Casimir bounds for spins 5/2 on a gyroelongated triangular cupola

All 15 sites have spin s = 5/2. H = Σ J Sᵢ·Sⱼ over 33 bonds:
J = 1 on the path 1–2–…–12, 1–6, 1–7, 1–8, 1–13, 2–8, 2–9, 2–13, 3–9, 3–10, 3–14, 4–10, 4–11, 4–14, 5–11, 5–12, 5–15, 6–12, 6–15, 7–12, 13–14, 13–15, 14–15
Bound E₀, the lowest of its 4.7×10¹¹ energies, by splitting H into solvable pieces.

Bounds are rounded outwards (lower ones down, upper ones up). Gaps, the slack and its shares come from the printed numbers.

If H is a sum of pieces, E₀ is at least the sum of their lowest eigenvalues. S(A) sums the spins on the sites A, so S(A)² = Σ s(s+1) + 2Σ Sᵢ·Sⱼ. Two such spins of sizes a and b, coupled to c (written a ⊗ b → c), have S(A)·S(B) = [c(c+1) − a(a+1) − b(b+1)]/2. Images are under the 6 symmetries generated by (1 2)(3 6)(4 5)(7 9)(10 12)(14 15) and (1 3 5)(2 4 6)(7 9 11)(8 10 12)(13 14 15).

Minimizing each bond, E₀ ≥ −33×(5/2)×(5/2 + 1) = −288.75. That would need S₁·S(2,6,7,8,13) = −5×8.75 = −43.75, below its minimum −33.75.

A star is a site with some of its neighbours. A linear program shares the couplings among stars:
  0.5 S₁·S(2,6,7,8,13) ≥ −0.5×(5/2)×(25/2 + 1) = −16.875 [6 images]
  0.5 S₇·S(1,6,8,12) ≥ −0.5×(5/2)×(10 + 1) = −13.75; likewise S₉·S(2,3,8,10) and S₁₁·S(4,5,10,12)
  0.5 S₈·S(1,2,7,9) ≥ −0.5×(5/2)×(10 + 1) = −13.75; likewise S₁₀·S(3,4,9,11) and S₁₂·S(5,6,7,11)
  0.5 S₁₃·S(1,2,14,15) ≥ −0.5×(5/2)×(10 + 1) = −13.75; likewise S₁₄·S(3,4,13,15) and S₁₅·S(5,6,13,14)
Pairs in several pieces get their full J: 2×0.5 = 1 on 1–2, 1–6, 1–7, 1–8, 1–13, 7–8, 13–14 (and pairs equivalent by symmetry). So E₀ ≥ −6×16.875 − 3×13.75 − 3×13.75 − 3×13.75 = −225. No weights do better: ⟨Sᵢ·Sⱼ⟩ = −6.25 on 1–2, 1–6, 1–13, 7–8; −7.5 on 1–7, 1–8, 13–14 (and images) obeys all such inequalities at this energy. But it makes S(13,14,15)² = 26.25 + 2×(−3×7.5) = −18.75, below its minimum 0.75.

Adding triangles:
  0.5 S(1,2,13)² ≥ 0.5×(1/2)×(3/2) = 0.375; likewise S(3,4,14)² and S(5,6,15)²
  0.5 S(1,7,8)² ≥ 0.5×(1/2)×(3/2) = 0.375; likewise S(2,8,9)², S(3,9,10)², S(4,10,11)², S(5,11,12)² and S(6,7,12)²
  0.5 S(13,14,15)² ≥ 0.5×(1/2)×(3/2) = 0.375
  S₁·S₆ ≥ −(5/2)×(5/2 + 1) = −8.75; likewise S₂·S₃ and S₄·S₅
Subtract the squares' s(s+1) terms, 15×8.75 = 131.25. So E₀ ≥ 3×0.375 + 6×0.375 + 0.375 − 3×8.75 − 131.25 = −153.75. Bicliques such as S(1,2)·S(8,13) gain nothing.

Any state's mean energy bounds E₀ from above. A collinear state with 3, 5, 6, 8, 10, 13 down frustrates 1–2, 1–7, 2–9, 3–10, 4–11, 4–14, 5–6, 7–12, 11–12, 14–15 and gives −23×6.25 + 10×6.25 = −81.25. In a coupled state Sᵢ acts as gᵢS(A) (projection theorem), with g = 1 at first. Joining A to B adds the energy K times the product S(A)·S(B), where K = Σ J gᵢgⱼ over the bonds between them:
  Align S(1,4,9,12,15) to 25/2: g = 1/5.
  Align S(2,5,7,10,14) to 25/2: g = 1/5.
  Align S(3,6,8,11,13) to 25/2: g = 1/5.
  S(1,4,9,12,15) with S(2,5,7,10,14), 25/2 ⊗ 25/2 → 12: product (156 − 168.75 − 168.75)/2 = −90.75, K = 11×1×(1/5)×(1/5) = 0.44, energy −39.93; g scales by 1/2 and 1/2.
  S(1,2,4,5,7,9,10,12,14,15) with S(3,6,8,11,13), 12 ⊗ 25/2 → 1/2: product (0.75 − 156 − 168.75)/2 = −162, K = 22×1×(1/10)×(1/5) = 0.44, energy −71.28.
So E₀ ≤ −39.93 − 71.28 = −111.21, with S = 1/2.

method | certified E₀ | relative gap to −121.93
33 bonds | ≥ −288.75 | 137%
+ 255 stars | ≥ −225.00 | 85%
+ 16 triangles | ≥ −153.75 | 26%
+ 18 bicliques | ≥ −153.75 | 26%
+ mixtures of S(A)², S(B)², S(A)·S(B) on pairs, ≤ 6 connected sites, stars or bicliques (0.6 s) | ≥ −135.73 | 11%
SDP, ⟨O†O⟩ ≥ 0 for O linear in the spins (22 moments, <0.1 s) | ≥ −150.20 | 23%
SDP, O quadratic (996 moments, 2 s) | ≥ −125.36 | 2.8%
collinear | ≤ −81.25 | 33%
coupled | ≤ −111.21 | 8.8%
matrix-product state (80 multiplets kept, S = 1/2, 7 s) | ≤ −121.93 | 0

Uncertified ⟨Sᵢ·Sⱼ⟩, averaged over images, in the matrix-product state (coupled state in brackets): −0.16 (−3.37) on 1–2, −5.88 (−3.37) on 1–6, −1.93 (−3.37) on 1–7, −4.58 (−3.37) on 1–8, −5.00 (−3.37) on 1–13, −4.02 (−3.37) on 7–8, −3.54 (−3.37) on 13–14. The last split's slack, −121.93 + 153.75 = 31.82, divides among its pieces by how far their means in that state (from unrounded correlations) exceed their minima:
piece | mean | minimum | share with images
0.5 S(1,7,8)² | 2.59 | 0.375 | 42%
S₁·S₆ | −5.9 | −8.75 | 27%
0.5 S(1,2,13)² | 2.97 | 0.375 | 24%
0.5 S(13,14,15)² | 2.5 | 0.375 | 7%